Moment hierarchy for the spin-1/2 XYZ model in a field on the stacked checkerboard lattice, J = (1, 1, 1), η = 0.5, Δ = 0.4, h = 4

Spins 1/2 with Pauli matrices X, Y, Z sit on the infinite stacked checkerboard lattice (identical layers directly above each other). Its 3D cell has two sites (A1, A2), and A2(1,0,0) is A2 shifted by (1,0,0) cells. Each cell's eight bonds form three symmetry classes:
class 1, J₁ = 1: A1–A2, A1–A2(1,0,0), A1–A2(0,1,0), A1–A2(1,1,0) (in a layer, making sheets)
class 2, J₂ = 1: A1–A1(0,1,0), A2–A2(1,0,0) (in a layer, making chains)
class 3, J₃ = 1: A1–A1(0,0,1), A2–A2(0,0,1) (between layers, making chains)
H = Σ J (XᵢXⱼ + η YᵢYⱼ + Δ ZᵢZⱼ) − h Σ Zᵢ counts each bond once, with η = 0.5, Δ = 0.4 and h = 4. Bound the ground-state energy per site, e.

Bounds and proved ranges are rounded outwards (lower ends down, upper ends up). Gaps and percentages come from the printed numbers.

Let x₁, x₂, x₃ be the means of ⟨XX⟩ over each class, y₁, y₂, y₃ those of ⟨YY⟩ over each class, z₁, z₂, z₃ those of ⟨ZZ⟩ over each class and m that of ⟨Z⟩ over the sites. Then e = 2x₁ + x₂ + x₃ + y₁ + 0.5 y₂ + 0.5 y₃ + 0.8 z₁ + 0.4 z₂ + 0.4 z₃ − 4m. Let each bond take the field 0.5 |J| from each end. One bond splits into blocks with ZZ = −1 and 1, with levels −1.9, 1.1, 0.4 ± √1.25. Term by term, e ≥ −4 × 1.9 = −7.6000.

Any state bounds e from above. These repeat a unit along the given cell vectors, perhaps with commuting or disjoint gates on top, so that interval arithmetic can evaluate them on the infinite lattice.
optimized unit | repeated by | e ≤
four unentangled spins | (1,0,0) (0,1,0) (0,0,2) | −3.1111
four spins with 16 commuting gates exp(−iθSᶻSᶻ), one a bond, in local axes | (1,0,0) (0,1,0) (0,0,2) | −3.1594
one 16-site cluster | (1,0,2) (1,0,−2) (0,2,0) | −3.1418
one 16-site cluster joined by four 4-site gates | (1,1,0) (1,−1,2) (1,−1,−2) | −3.1610

The matrix ⟨P†Q⟩ over any list of operators is positive semidefinite in every state. A ground state averaged over symmetries keeps its energy, so entries can be equated under translations and 16 point operations, and many vanish or coincide by spin symmetries and time reversal. Optimizing over the remaining entries, or moments, is a semidefinite program, whose dual certificate is verified in interval arithmetic. The list is centred on A1, with 1 included, and reach is the sum of an operator's sites' distances from the centre, in bonds. For example, with A1, A2, A1(0,1,0), A1(0,0,1) as sites 0 to 3, the matrix's real part includes
P \ Q | X₀ | X₁ | X₂ | iZ₀Y₂ | iZ₀Y₃
X₀ | 1 | x₁ | x₂ | y₂ | y₃
X₁ | x₁ | 1 | ⟨X₁X₂⟩ | 0 | 0
X₂ | x₂ | ⟨X₁X₂⟩ | 1 | −z₂ | 0
iZ₀Y₂ | y₂ | 0 | −z₂ | 1 | ⟨Y₂Y₃⟩
iZ₀Y₃ | y₃ | 0 | 0 | ⟨Y₂Y₃⟩ | 1

rung | operators added (how many) | moments | e ≥ | relative gap to −3.1610 | seconds
1 | X, Y, Z to reach 1 (27); H's own bond strings to reach 1 (24) | 63 | −3.4192 | 8.2% | <0.1
2 | X, Y, Z to reach 3 (327); H's own bond strings to reach 2 (42) | 801 | −3.4064 | 7.8% | 1
3 | other Pauli strings on bonds to reach 2 (84) | 1353 | −3.3013 | 4.4% | 5
4 | H's own bond strings to reach 3 (174); other Pauli strings on bonds to reach 3 (348) | 3949 | −3.2330 | 2.3% | 44

Starting from rung 3's −3.3013, each group of operators is either dropped or extended by one shell, and the extensions' gains were used to choose rung 4:
operators | e ≥ if dropped | next reach (how many) | moments | e ≥ if extended
X, Y, Z | −3.5320 | not run | – | –
H's own bond strings | −3.3019 | 3 (174) | 2484 | −3.2656
other Pauli strings on bonds | −3.4064 | 3 (348) | 2833 | −3.2425
Dropping X, Y, Z costs most, 0.2307 or 164% of that rung's gap. Of the extensions that were run, that of other Pauli strings on bonds gains most, 0.0588 or 42% of that rung's gap.

Rung 4 raises the −7.6000 found by hand to −3.2330, with a separate certificate that isn't printed. So −3.2330 ≤ e ≤ −3.1610, which is 0.0499 to 0.1219 below the unentangled state's −3.1111. Diagonalizing 14 sites with periods (1,1,−2) (1,0,2) (1,−1,−1) gives an uncertified −2.9697, which the upper bound rules out for the infinite lattice. Minimizing and maximizing a mean under rung 3 and e ≤ −3.1610 bounds it too.
symmetry-averaged mean | rung 4, uncertified | best trial state | proved range
x₁ | −0.221 | −0.689 | −0.803 to 0.043
x₂ | −0.215 | 0.699 | −0.827 to 0.800
x₃ | −0.644 | −0.691 | not run
y₁ | −0.068 | −0.072 | not run
y₂ | −0.067 | 0.018 | not run
y₃ | −0.152 | −0.066 | not run
z₁ | 0.200 | 0.213 | not run
z₂ | 0.201 | 0.257 | not run
z₃ | 0.151 | 0.217 | not run
m | 0.514 | 0.514 | 0.319 to 0.665
XX on A1–A1(1,0,0) (2 steps) | 0.262 | not run | −0.821 to 0.834
XX on A1–A2(0,0,1) (2 steps) | 0.220 | not run | −0.084 to 0.807
XX on A1–A1(1,0,1) (3 steps) | −0.260 | not run | −0.830 to 0.819
XX on A1–A1(1,1,1) (3 steps) | 0.023 | not run | not run
XX on A1–A1(1,0,2) (4 steps) | 0.261 | not run | not run

At other values of h, rung 3 and a state with commuting gates, its repeating unit and angles chosen afresh for each row, give these bounds, beside some of the rung's uncertified means:
h | e ≥ | e ≤ | relative gap | m | XX on A1–A1(1,0,0)
1 | −2.3367 | −2.2341 | 4.6% | 0.13 | 0.05
2 | −2.5347 | −2.4130 | 5.0% | 0.26 | 0.12
3 | −2.8621 | −2.7182 | 5.3% | 0.39 | 0.13
5 | −3.8383 | −3.7497 | 2.4% | 0.59 | 0.10
6 | −4.5321 | −4.5061 | 0.58% | 0.80 | 0.05
8 | −6.4474 | −6.4396 | 0.12% | 0.99 | 0.01